Ground state of a quantum graph with one independent loop and six Dirichlet ends

The wires are AB, AC, CD, CE, EF, EG, EH, HI, HJ, HK, IK, AO, CO, DO, DO, IO, KO of length 1. On each, the Hamiltonian is −d²/dx². At an end marked O, ψ = 0. At the vertices A to K, ψ is continuous and its outgoing slopes add up to zero. Bound the lowest level λ₁.

Bounds are rounded outwards (lower ones down, upper ones up), and the tabulated energies are rounded up. Gaps come from the printed bounds.

The total length is 17, and cutting AB, EF, EG or HJ would isolate a part from O, so rearrangement onto an interval with one free end gives λ₁ ≥ π²/1156 ≥ 0.00853.

The torsion function w solves −w″ = 1. Its vertex values, named after the vertices, obey Σ(own − neighbour's)/ℓ = Σℓ/2, summed over a vertex's wires, of lengths ℓ:

6A − 2B − 2C = 3
−2A + 2B = 1
−A + 4C − D − E = 2
−2C + 6D = 3
−C + 4E − F − G − H = 2
−2E + 2F = 1
−2E + 2G = 1
−E + 4H − I − J − K = 2
−2H + 6I − 2K = 3
−2H + 2J = 1
−2H − 2I + 6K = 3

So (A, B, C, D, E, F, G, H, I, J, K) = (426, 516, 492, 254, 928, 1018, 1018, 824, 547, 914, 547)/180.

wire | ℓ | w, with x from the first end | maximum | ∫w | ∫w²
AB | 1 | 71/30 + x − x²/2 | 43/15 at B | 27/10 | 7.3122
AC | 1 | 71/30 + 13x/15 − x²/2 | 2.742 at x = 13/15 | 79/30 | 6.9470
CD | 1 | 41/15 − 37x/45 − x²/2 | 41/15 at C | 97/45 | 4.7935
CE | 1 | 41/15 + 263x/90 − x²/2 | 232/45 at E | 145/36 | 16.7133
EF | 1 | 232/45 + x − x²/2 | 5.656 at F | 247/45 | 30.1501
EG | 1 | 232/45 + x − x²/2 | 5.656 at G | 247/45 | 30.1501
EH | 1 | 232/45 − 7x/90 − x²/2 | 232/45 at E | 99/20 | 24.5317
HI | 1 | 206/45 − 187x/180 − x²/2 | 206/45 at H | 3.8917 | 15.3438
HJ | 1 | 206/45 + x − x²/2 | 5.078 at J | 221/45 | 24.1412
HK | 1 | 206/45 − 187x/180 − x²/2 | 206/45 at H | 3.8917 | 15.3438
IK | 1 | 547/180 + x/2 − x²/2 | 3.164 at x = 1/2 | 3.1222 | 9.7497
AO | 1 | 71/30 − 28x/15 − x²/2 | 71/30 at A | 19/15 | 2.0726
CO | 1 | 41/15 − 67x/30 − x²/2 | 41/15 at C | 29/20 | 2.7265
DO | 1 | 127/90 − 41x/45 − x²/2 | 1.411 at D | 0.7889 | 0.7897
DO | 1 | 127/90 − 41x/45 − x²/2 | 1.411 at D | 0.7889 | 0.7897
IO | 1 | 547/180 − 457x/180 − x²/2 | 3.039 at I | 1.6028 | 3.3399
KO | 1 | 547/180 − 457x/180 − x²/2 | 3.039 at K | 1.6028 | 3.3399

For a positive function, the least value of −w″/w is a lower bound (Barta), so λ₁ ≥ 1/max w ≥ 0.1768. As a trial state, w gives λ₁ ≤ ∫w/∫w² ≈ 50.761/198.23, at most 0.2561.

Grounding one more vertex (ψ = 0 there) gives a lowest level of at most λ₂. The new torsion function peaks at 5.130 for A, 65/12 for B, 25/6 for C, 181/34 for D, 5/2 for E, 3.783 for F, 3.783 for G, 47/16 for H, 4.495 for I, 4.403 for J and 4.495 for K. With E grounded it has A = 59/38, B = 39/19, C = 21/19, D = 33/38, F = 1/2, G = 1/2, H = 2, I = 7/4, J = 5/2, K = 7/4 and peaks at J, so Barta gives λ₂ ≥ 0.400.

The energy of w is 50.761/198.23 ≈ 0.25607, and its variance is 17/198.23 − 0.25607² ≈ 0.020187. Temple's bound is 0.25607 − 0.020187/(0.4 − 0.25607), so λ₁ ≥ 0.1158, no better than Barta's 0.1768. Each further step solves −v″ = w and replaces w by v. The table gives its energy and variance, and Temple's bound both with λ₂ ≥ 0.4 and with λ₂ ≥ 0.658, which an exact count of levels proves.

step | upper | variance | lower, with 0.4 | with 0.658 | smaller gap/upper | time so far
1 | 0.2561 | 0.020187 | 0.1158 | 0.2058 | 20% | <1 ms
2 | 0.24341 | 0.000582 | 0.2396 | 0.2420 | 0.58% | 3 ms
3 | 0.24257 | 4.6×10⁻⁵ | 0.24227 | 0.24245 | 0.049% | 5 ms
4 | 0.2424904 | 4.4×10⁻⁶ | 0.242462 | 0.242479 | 0.0047% | 7 ms